Bounds on the spin states of a dimer of σ-, π- and δ-bonded ions with six electrons

The cluster has eight orbitals and six electrons, with model parameters in eV:
- ion A: orbitals σ, π, π′ and δ at ε = 0, with π, π′ and δ raised by 0.5; U = 4, J = 0.8
- ion B: orbitals σ, π, π′ and δ at ε = −2, with π, π′ and δ raised by 0.5; U = 4, J = 0.8
Each atom has Σ εᵢnᵢ + U Σ nᵢ↑nᵢ↓, plus Kanamori's (U − 5J/2)nᵢnⱼ − 2J Sᵢ·Sⱼ + J(c†ᵢ↑c†ᵢ↓cⱼ↓cⱼ↑ + h.c.) for each pair of its orbitals. The hopping −t Σσ (c†ᵢσ cⱼσ + h.c.) has t = 0.4 for A(σ)–B(σ); t = 0.2 for A(π)–B(π) and A(π′)–B(π′); t = 0.05 for A(δ)–B(δ).

E(S) is this finite model's lowest energy with total spin S, measured from 5.2 eV, the rounded minimum without hopping. Which spin is lowest, and how much of the Hilbert space does a proof need?

Bounds are rounded outwards (lower ones down, upper ones up). Unless stated otherwise, differences and percentages come from the printed numbers.

Write n(s) for an atom with n electrons and spin s. The atomic multiplets used below are
- A: 1(1/2) at 0.5; 2(1) at 2.1 and 2.6; 2(0) at 3.7; 3(3/2) at 5.8; 3(1/2) at 7.954, 8.2 and 10.846; 4(2) at 11.1; 4(1) at 14.157
- B: 2(1) at −1.9 and −1.4; 3(3/2) at −0.2 and 0.3; 3(1/2) at 2.2; 4(2) at 3.1; 4(1) at 6.157, 6.3 and 8.043; 5(3/2) at 12.3

Sort the states of spin S into classes by the multiplet on each atom. If a state's parts have lengths xₖ, then ⟨H⟩ ≥ Σ fₖxₖ² − 2Σ τₖₗxₖxₗ, where fₖ is class k's atomic energy and τₖₗ, for l < k, is the norm of the hopping between two classes. So this comparison matrix's lowest eigenvalue bounds E(S) from below. H also conserves the parity of the electron count in each of {A(σ), B(σ)}, {A(π), B(π)}, {A(π′), B(π′)} and {A(δ), B(δ)}, so each parity sector can have its own matrix, and E(S) is at least the least of their bounds. Numerically a lowest state lies in (even, odd, odd, even) for S = 1, 2 and 3. There the matrix has 75 classes for S = 1, 27 classes for S = 2 and three classes for S = 3, of which the table lists the main ones.

class | A B | f | τ to earlier rows, S = 1 | τ to earlier rows, S = 2 | τ to earlier rows, S = 3 | x² at the bound, S = 2 | true weight
1 | 2(1) 4(2) | 0 | – | – | – | 0.824 | 0.836
2 | 3(3/2) 3(3/2) | 0.4 | 0.115 to 1 | 0.200 to 1 | 0.283 to 1 | 0.151 | 0.144
3 | 2(0) 4(2) | 1.6 | no such state | – | no such state | 0.001 | 0.0006
4 | 3(1/2) 3(3/2) | 2.8 | 0.262 to 1 | 0.203 to 1, 0.284 to 3 | no such state | 0.006 | 0.005
5 | 3(3/2) 3(1/2) | 2.8 | – | – | no such state | 0.0002 | 0.00008
6 | 3(1/2) 3(3/2) | 3.054 | 0.403 to 1 | 0.312 to 1, 0.255 to 3 | no such state | 0.009 | 0.009
7 | 2(1) 4(1) | 3.2 | 0.214 to 2, 0.0957 to 4, 0.166 to 5, 0.180 to 6 | 0.166 to 2, 0.166 to 4, 0.287 to 5, 0.312 to 6 | no such state | 0.002 | 0.0006
8 | 2(1) 4(1) | 3.557 | 0.369 to 2, 0.165 to 4, 0.165 to 5, 0.0243 to 6 | 0.286 to 2, 0.286 to 4, 0.286 to 5, 0.0421 to 6 | no such state | 0.002 | 0.001
9 | 4(2) 2(1) | 4 | 0.115 to 2, 0.262 to 5 | 0.200 to 2, 0.203 to 5 | 0.283 to 2 | 0.0004 | 0.0004
10 | 2(0) 4(1) | 4.8 | 0.232 to 4, 0.255 to 6 | no such state | no such state | – | –
11 | 2(1) 4(1) | 5.443 | 0.204 to 2, 0.0914 to 4, 0.0914 to 5, 0.0439 to 6 | 0.158 to 2, 0.158 to 4, 0.158 to 5, 0.0760 to 6 | no such state | 0.0003 | 0.0002
12 | 3(1/2) 3(3/2) | 5.946 | 0.194 to 1, 0.0869 to 7, 0.0504 to 8, 0.123 to 10, 0.0910 to 11 | 0.150 to 1, 0.123 to 3, 0.150 to 7, 0.0873 to 8, 0.158 to 11 | no such state | 0.0007 | 0.0006
13 | 4(1) 2(1) | 7.557 | 0.369 to 2, 0.165 to 4, 0.165 to 5, 0.153 to 6, 0.0116 to 12 | 0.286 to 2, 0.286 to 4, 0.286 to 5, 0.265 to 6, 0.0201 to 12 | no such state | 0.0005 | 0.0004
14 | 1(1/2) 5(3/2) | 7.6 | 0.447 to 1, 0.200 to 7, 0.143 to 8, 0.283 to 10, 0.0792 to 11 | 0.346 to 1, 0.283 to 3, 0.346 to 7, 0.247 to 8, 0.137 to 11 | no such state | 0.002 | 0.002
the rest | … | … | … | … | … | 0.0004 | 0.0002

With their entries unrounded, the whole matrices' lowest eigenvalues are at least −0.14574, −0.15835 and −0.15058. Next, keep all states below a cut in f. Alone they give an upper bound. Keeping their coupling to the rest, whose own block is replaced by floors from its comparison matrix, gives a lower bound. For S = 2 the cuts keep 21, 97, 292, 404 and 411 of 420 states. The last row is a verified diagonalization, and the others took 19 s in all.

method | E(1) | E(2) | E(3)
classes by charge alone | ≥ −0.79810 | ≥ −0.65268 | ≥ −0.30412
classes by multiplet | ≥ −0.15789 | ≥ −0.16700 | ≥ −0.15058
classes by multiplet and parity | ≥ −0.14574 | ≥ −0.15835 | ≥ −0.15058
cut at 1 eV | [−0.146, −0.030] | [−0.15834, −0.08284] | [−0.15058, −0.14641]
cut at 3 eV | [−0.14566, −0.05349] | [−0.15828, −0.09504] | [−0.15058, −0.14641]
cut at 6 eV | [−0.14484, −0.11182] | [−0.15106, −0.13201] | [−0.15058, −0.15057]
cut at 10 eV | [−0.14037, −0.14027] | [−0.15106, −0.15104] | [−0.15058, −0.15057]
cut at 16 eV | [−0.14037, −0.14036] | [−0.15106, −0.15105] | [−0.15058, −0.15057]
all states | [−0.140369, −0.140368] | [−0.151055, −0.151054] | [−0.150575, −0.150574]

For S = 2 the multiplet bound in the sector shown misses the last row's upper end by 0.007296 eV, or 4.8% of |E(2)|, which measures the gain from hopping. Making the true state's couplings between classes all negative accounts for 21% of the unrounded slack; that part is interference around loops of classes. The ground state is a quintet, as the same diagonalization puts the spins not shown at or above 0.264 eV, and the septet is 0.479 to 0.481 meV higher. Given its upper bound, the rows down to classes by multiplet and parity already exclude the other spins shown.

With every hopping scaled, the bound by multiplet and parity and a numerical eigenvector give these brackets.

factor | E(1) | E(2) | E(3) | width/|E(2)|
0.25 | [−0.00903, −0.00900] | [−0.01036, −0.01032] | [−0.01217, −0.01216] | 0.39%
0.5 | [−0.03615, −0.03579] | [−0.04090, −0.04035] | [−0.04541, −0.04540] | 1.4%
1.5 | [−0.335, −0.307] | [−0.350, −0.318] | [−0.28150, −0.28149] | 10%
2 | [−0.625, −0.530] | [−0.620, −0.537] | [−0.42510, −0.42509] | 15%